Sums of squares for the gap of a qutrit chain with a matrix-product ground state

On an infinite chain with the states |0⟩, |1⟩, |2⟩, Ω has amplitudes ⋯A(s₁)A(s₂)⋯, where
A(0) = [[1,1], [−1,−1]]
A(1) = [[1,0], [−1,0]]
A(2) = [[0,0], [1,−1]]
In H = Σhᵢ, each h = 3P₁ + 3P₂ + P₃ + 3P₄ + 3P₅ acts on 2 adjacent sites. The P's project on the spans of these orthogonal vectors (squared norms in brackets):
P₁: φ₁ = |00⟩ (1)
P₂: φ₂ = |01⟩ (1)
P₃: φ₃ = |12⟩ (1)
P₄: φ₄ = |02⟩ + |10⟩ − 2|11⟩ (6)
P₅: φ₅ = |20⟩ − 2|21⟩ − 2|22⟩ (9)
Bound the bulk gap Δ.

All bounds are rounded outwards (lower ones down, upper ones up). The percentage width comes from the printed bounds, as does the percentage after “at least”, which is rounded down.

The entries of A(s₁)A(s₂) give the 2-site states that occur in Ω:
(1,1): |02⟩ + |10⟩ + |11⟩
(1,2): −|02⟩ + |10⟩
(2,1): −|02⟩ − |10⟩ − |11⟩ + 2|20⟩ + 2|21⟩ − |22⟩
(2,2): |02⟩ − |10⟩ + 2|20⟩ + |22⟩
They span 4 of 9 dimensions. Products of length 2 span all 2×2 matrices and 3 sites have exactly 4 zero-energy states. So on any longer stretch those differ only by their end indices, and Ω is the infinite chain's only one.

The transfer map E(X) = ΣA(s)XA(s)ᵀ is [[2,1,1,1], [−2,−1,−1,−1], [−2,−1,−1,−1], [3,0,0,2]] on X₁₁,X₁₂,X₂₁,X₂₂. From (x + 1)x²(x − 3) = 0 its top eigenvalue is λ = 3, with left eigenvector L = [[5,1], [1,3]] and right R = [[1,−1], [−1,3]]. The next in modulus is −1, so the correlation length is 0.910.

Upper bound. Superpose, with phases zˣ = e^(ikx), the states in which site x has B in place of A, where B(0) = 0, B(1) = e₂₁, B(2) = 3e₁₁ − 3e₁₂ + 4e₂₁ − 3e₂₂ in matrix units eᵢⱼ. A term of H feels only the copies with B under it, and each φ with N ≠ 0 contributes:
φ | N = ⟨φ|BA + zAB⟩ | weight × tr(N†LNR)/‖φ‖²
φ₂ | ze₁₁ − ze₂₁ | 18
φ₃ | 3ze₁₁ − 3ze₁₂ − 3ze₂₁ + 3ze₂₂ | 324
φ₄ | 7ze₁₁ − 6ze₁₂ + (−1−7z)e₂₁ + (1+6z)e₂₂ | 732 + 76 cos k
φ₅ | (−1+4z)e₂₁ + e₂₂ | 22 − 16 cos k
The sum 1096 + 60 cos k, over λ²tr(LR) = 108, is the energy per site: 259/27 at k = π. Less their component 19/9 along Ω, copies 0,1,2,3 sites apart overlap by 1951/162, −1453/324, 133/81, −133/243, and the Fourier sum of all overlaps is the squared norm per site, 2101/81. So Δ ≤ 0.370. The single mode Σₓe^(ikx)(Oₓ − ⟨O⟩)Ω with O = |0⟩⟨0| and k = π gives 11/15. Optimizing B on 1, 2, 3, 4, 5 sites (8, 24, 72, 216, 648 parameters, 2 s) gives Δ ≤ 0.358, 0.32109, 0.320316, 0.320280, 0.320279 at k = π.

A short certificate, checked exactly, is M = 0.4{h₁,h₂} + 0.6{h₂,h₃} + {h₁,h₃} + ΣᵢΣ_P aᵢ(P) g(P) Pᵢ ≥ 0, where h = Σg(P) P:
P | g | a₁, a₂, a₃ | g − Σa
P₁ | 3 | 0.4, 0.8, 1.66 | 0.14
P₂ | 3 | −0.2, 1.8, 1.26 | 0.14
P₃ | 1 | 0.01, 0.15, 0.7 | 0.14
P₄ | 3 | 0.75, 1.55, 0.56 | 0.14
P₅ | 3 | 1, 1.93, −0.07 | 0.14
The anticommutators have total weight 1 at each distance up to 2, as in H², and farther terms commute and have products ≥ 0. So the translates of M add up to at most H² − 0.14H, and Δ ≥ 0.14.

Lower bounds. Let εₘ be the least nonzero level of m consecutive terms with open ends. Terms more than 1 apart commute, so their products are ≥ 0, and ‖h‖ ≤ 3. Squaring the block and adding its translates, as Knabe did, then gives Δ ≥ (mεₘ − 3)/(m − 1), which no length below makes positive. More flexibly, a semidefinite program makes Σᵢⱼhᵢhⱼ/(m − |i − j|) − γΣhᵢ/m + Y⊗1 − 1⊗Y ≥ 0 on the block, where Y acts on the excited states of m − 1 terms, within each class of strings that they connect. Over all translates Y cancels and only distant products are missing, so H² ≥ γH and Δ ≥ γ.
m | largest matrix | εₘ ≥ | unknowns in Y | γ | seconds
2 | 9 | 0.4615 | 5 | fails (≈ −0.48) | 0.02
3 | 27 | 0.4158 | 71 | 0.268 | 0.08
4 | 81 | 0.3857 | 755 | 0.31954 | 0.7
5 | 243 | 0.3688 | 7181 | 0.320234 | 62

What mattered at m = 4. Each version of that inequality is limited by a worst block state (uncertified), whose products at distance 0, 1, … add up to about the best γ, in units of its energy. With Y = 0 it has 12, 32, 32, 24% of its energy on successive terms, whereas Y forces equal shares.
version | % of its energy in the leading parts of h | products by distance | γ
Y = 0 | P₄: 53, P₃: 35, P₅: 6, P₂: 4, the rest: 2 | 2.294, −2.619, 0.164, 0.001 | none
no products beyond distance 1 | P₄: 51, P₃: 39, P₅: 6, P₂: 3, the rest: 1 | 2.2200, −2.2047 | 0.0152
full | P₄: 51, P₃: 38, P₅: 6, P₂: 3, the rest: 2 | 2.240, −2.091, 0.168, 0.002 | 0.31954
The best trial state puts 2, 3, 38, 51, 6% of its energy in P₁, P₂, P₃, P₄, P₅.

So 0.320234 ≤ Δ ≤ 0.320279, a width of 0.014% of the upper bound. The level ε₅ exceeds Δ by at least 15%. A ring of 9 sites has gap 0.345 (uncertified), but these bounds are for the infinite chain.